Proving Temple's hypothesis for ¹A₁, ³B₂ and ¹B₂ in BH₂⁵⁺ (isosceles triangle with apex angle 150°, R = 1 bohr)

Two electrons move in the continuum around fixed nuclei: H(1) and H(2) are each a distance R from B, at an angle of 150°, where R = 1. In atomic units Ĥ = h₁ + h₂ + 1/r₁₂, with h = −∇²/2 − 1/r_H(1) − 5/r_B − 1/r_H(2). Energies omit the nuclear repulsion, 2·5/1 + 1/1.932 ≈ 10.518. The point group is C2v, with H(1) at (0, 0.97, −0.18), B at (0, 0, 0.07) and H(2) at (0, −0.97, −0.18). In each of the sectors ¹A₁ (totally symmetric), ³B₂ (transforming like y) and ¹B₂, the levels are E₀ ≤ E₁ ≤ …, with each multiplet counted once. How much repulsion must a bound on E₁ keep for Temple's inequality to bound E₀?

Bounds are rounded outwards (lower ones and ρ down, upper ones up). Gaps and widths come from the printed numbers, and the gaps are rounded up.

For a normalized ψ of K symmetrized correlated Gaussians, λ = ⟨Ĥ⟩ is an upper bound and r = (Ĥ − λ)ψ is the residual. If λ < ρ ≤ E₁, then (Ĥ − E₀)(Ĥ − ρ) ≥ 0, which gives Temple's E₀ ≥ λ − ‖r‖²/(ρ − λ). Even with half its kinetic energy, h is certified to stay above −29. So with T the electrons' kinetic energy and any s > 0, Ĥ + c ≥ (T + s)/2 for c = 58 + s/2. Dividing the product by Ĥ + c discounts the residual's short wavelengths, and gives the weighted bound E₀ ≥ λ − μ(ρ + c)/(ρ − λ) for a certified μ ≥ 2⟨r|(T + s)⁻¹|r⟩. Both norms are rounded up far enough to cover the rounding of λ.

The states of h below −2.1 are counted by the eigenvalues above 1 of its Birman–Schwinger kernel. Expanding that in 1518 Sturmians, with a bound on the rest, shows that eigenvalue number 15 is at most 0.89, so there are only 14: 7×a₁ + 3×b₂ + 3×b₁ + a₂. Gaussian orbitals |i⟩ approximate those, and 6×a₁ + 3×b₁ + 3×b₂ + a₂ more, marked °, allow for correlation. Bounds on their residuals prove h ≥ Σ eᵢ|i⟩⟨i| − 2.1(1 − P), where P projects on all 27. These are the main ones used below, with their radius about the centre of charge, their mean inverse distance from each kind of centre (which shows where they sit) and their e:

orbital | √⟨r²⟩ | ⟨1/r_H(1)⟩ | ⟨1/r_B⟩ | e
1a₁ | 0.354 | 1.00 | 5.00 | −14.504
1b₂ | 0.981 | 1.24 | 1.32 | −5.434
2a₁ | 1.07 | 1.08 | 1.39 | −5.090
3a₁ | 1.1 | 0.80 | 1.36 | −4.653
4a₁ | 1.5 | 0.90 | 0.80 | −2.936
2b₂ | 1.7 | 0.76 | 0.77 | −2.716
3b₂ | 2.1 | 0.63 | 0.70 | −2.514
6a₁ | 2.2 | 0.56 | 0.69 | −2.410
10a₁° | 1.6 | 0.80 | 1.57 | −0.514
12a₁° | 0.72 | 1.16 | 3.42 | 2.870

Without repulsion a configuration has its bare energy, the sum of its e. A state with an electron outside P is only known to lie above −14.504 − 2.1 = −16.604, a ceiling on every bound from these orbitals. Bazley's projection restores part of the repulsion: by Cauchy–Schwarz, 1/r₁₂ is at least the operator that is (Q r₁₂ Q)⁻¹ on a set Q of configurations and 0 elsewhere, so that replacement lowers every level. A bound is set either by an eigenvalue of the matrix inside Q or by something left outside. Q starts from the lowest two configurations. Each later step adds the lowest one outside if that holds the bound down, and otherwise the one that gains most at that step. The first few give a certificate: with their bare energies D on a diagonal and a rounded matrix M ≥ Q r₁₂ Q, completing squares in D + M⁻¹ − x leaves as many negative ones as there are eigenvalues below x. That is done with the exact M⁻¹ and shown rounded, without terms under 0.0005, and rounding M and x can leave it a little below the table's row for the same configurations. The conclusions use each table's last row, and not these short certificates. Each table also shows how far below λ the two bounds on E₀ fall with that ρ, rounded up.

¹A₁ has 13·14/2 (a₁⊗a₁) + 6·7/2 (b₂⊗b₂) + 6·7/2 (b₁⊗b₁) + 2·3/2 (a₂⊗a₂) = 136 configurations. With K = 128 (12 s), λ = −26.0367138, ‖r‖² = 2.75, s = 20, c = 68 and μ = 2.47×10⁻⁶.

added to Q | its bare energy | ρ set by | ρ | ρ − λ | Temple gap | weighted gap
nothing |  | 1a₁ 2a₁ | −19.594 | 6.4427138 | 0.427 | 0.0000186
(1a₁)² | −14.504 − 14.504 = −29.008 | 1a₁ 2a₁ | −19.594 | 6.4427138 | 0.427 | 0.0000186
1a₁ 2a₁ | −14.504 − 5.090 = −19.594 | 1a₁ 3a₁ | −19.157 | 6.8797138 | 0.400 | 0.0000176
1a₁ 3a₁ | −14.504 − 4.653 = −19.157 | Q's matrix | −18.611 | 7.4257138 | 0.371 | 0.0000165
1a₁ 6a₁ | −14.504 − 2.410 = −16.914 | Q's matrix | −18.579 | 7.4577138 | 0.369 | 0.0000164
1a₁ 10a₁° | −14.504 − 0.514 = −15.018 | Q's matrix | −18.542 | 7.4947138 | 0.367 | 0.0000163
1a₁ 12a₁° | −14.504 + 2.870 = −11.634 | Q's matrix | −18.516 | 7.5207138 | 0.366 | 0.0000163
all 136 |  | Q's matrix | −18.412 | 7.6247138 | 0.361 | 0.0000161

Dropping the repulsion already gives ρ > λ. For the first three, with x = −18.612:

rows of M | rows of M⁻¹, to four decimals | diagonal of D + M⁻¹ − x
0.439  −0.113  0.076 | 2.3674  0.2412  −0.1581 | −8.0286
−0.113  1.050  −0.090 | 0.2412  0.9844  0.0702 | 0.0024
0.076  −0.090  1.001 | −0.1581  0.0702  1.0173 | 0.4723

The quadratic form is about −8.029(v₁ − 0.030v₂ + 0.020v₃)² + 0.475(v₃ + 0.138v₂)² + 0.0006v₂². Outside Q nothing is below 1a₁ 4a₁ at −17.440, so E₁ ≥ −18.612, against the table's −18.611.

³B₂ has 13·6 (a₁⊗b₂) + 6·2 (b₁⊗a₂) = 90 configurations. With K = 128 (12 s), λ = −18.796525, ‖r‖² = 2.52, s = 20, c = 68 and μ = 1.30×10⁻⁵.

added to Q | its bare energy | ρ set by | ρ | ρ − λ | Temple gap | weighted gap
nothing |  | 1a₁ 2b₂ | −17.220 | 1.576525 | 1.60 | 0.000419
1a₁ 1b₂ | −14.504 − 5.434 = −19.938 | 1a₁ 2b₂ | −17.220 | 1.576525 | 1.60 | 0.000419
1a₁ 2b₂ | −14.504 − 2.716 = −17.220 | 1a₁ 3b₂ | −17.018 | 1.778525 | 1.42 | 0.000373
1a₁ 3b₂ | −14.504 − 2.514 = −17.018 | ceiling | −16.604 | 2.192525 | 1.15 | 0.000305

Dropping the repulsion already gives ρ > λ. For the first three, with x = −16.589:

rows of M | rows of M⁻¹, to four decimals | diagonal of D + M⁻¹ − x
0.998  −0.111  −0.254 | 1.0431  0.0667  0.1322 | −2.3059
−0.111  1.598  0.069 | 0.0667  0.6310  −0.0135 | 0.0000
−0.254  0.069  1.969 | 0.1322  −0.0135  0.5254 | 0.0964

The quadratic form is about −2.306(v₁ − 0.029v₂ − 0.057v₃)² + 0.104(v₃ − 0.093v₂)² + 0.0010v₂². Outside Q nothing is below the ceiling at −16.604, so E₁ ≥ −16.604.

¹B₂ has 13·6 (a₁⊗b₂) + 6·2 (b₁⊗a₂) = 90 configurations. With K = 128 (12 s), λ = −18.664107, ‖r‖² = 2.97, s = 20, c = 68 and μ = 1.57×10⁻⁵.

added to Q | its bare energy | ρ set by | ρ | ρ − λ | Temple gap | weighted gap
nothing |  | 1a₁ 2b₂ | −17.220 | 1.444107 | 2.06 | 0.000553
1a₁ 1b₂ | −14.504 − 5.434 = −19.938 | 1a₁ 2b₂ | −17.220 | 1.444107 | 2.06 | 0.000553
1a₁ 2b₂ | −14.504 − 2.716 = −17.220 | 1a₁ 3b₂ | −17.018 | 1.646107 | 1.81 | 0.000487
1a₁ 3b₂ | −14.504 − 2.514 = −17.018 | ceiling | −16.604 | 2.060107 | 1.45 | 0.000392

Dropping the repulsion already gives ρ > λ. For the first three, with x = −16.584:

rows of M | rows of M⁻¹, to four decimals | diagonal of D + M⁻¹ − x
0.936  −0.127  −0.282 | 1.1279  0.0836  0.1599 | −2.2261
−0.127  1.594  0.062 | 0.0836  0.6343  −0.0080 | −0.0017
−0.282  0.062  1.957 | 0.1599  −0.0080  0.5343 | 0.1003

The quadratic form is about −2.226(v₁ − 0.038v₂ − 0.072v₃)² + 0.112(v₃ − 0.018v₂)² + 0.0014v₂². Outside Q nothing is below the ceiling at −16.604, so E₁ ≥ −16.604.

Below, E₀ is enclosed by λ and the smallest gap. Separate Ritz calculations bound E₁ from above. The width of E₀'s enclosure is given relative to the ionization energy (the ion's ground energy, from a separate trial function, less this level's upper bound: −14.502 + 26.036 = 11.534 for ¹A₁, −14.502 + 18.796 = 4.294 for ³B₂, −14.502 + 18.664 = 4.162 for ¹B₂).

sector | leading configurations of E₀ → E₁ (uncertified) | E₀ | width | E₁ | E₁ − E₀
¹A₁ | (1a₁)² (98%) → 1a₁ 2a₁ (95%) | [−26.0367299, −26.0367138] | 0.00014% | [−18.412, −18.346] | [7.624, 7.691]
³B₂ | 1a₁ 1b₂ (98%) → not identified | [−18.796830, −18.796525] | 0.0071% | [−16.604, −16.486] | [2.192, 2.311]
¹B₂ | 1a₁ 1b₂ (97%) → not identified | [−18.664499, −18.664107] | 0.0094% | [−16.604, −16.475] | [2.060, 2.190]

The second Ritz value of ψ's Gaussians, −18.229 in ¹A₁, −16.392 in ³B₂ and −16.334 in ¹B₂, is above E₁ and would be a false ρ. The lowest triplet is ³B₂, as the same methods give ³A₁ ≥ −18.576, ³B₁ ≥ −18.121 and at least −16.604 in every other sector.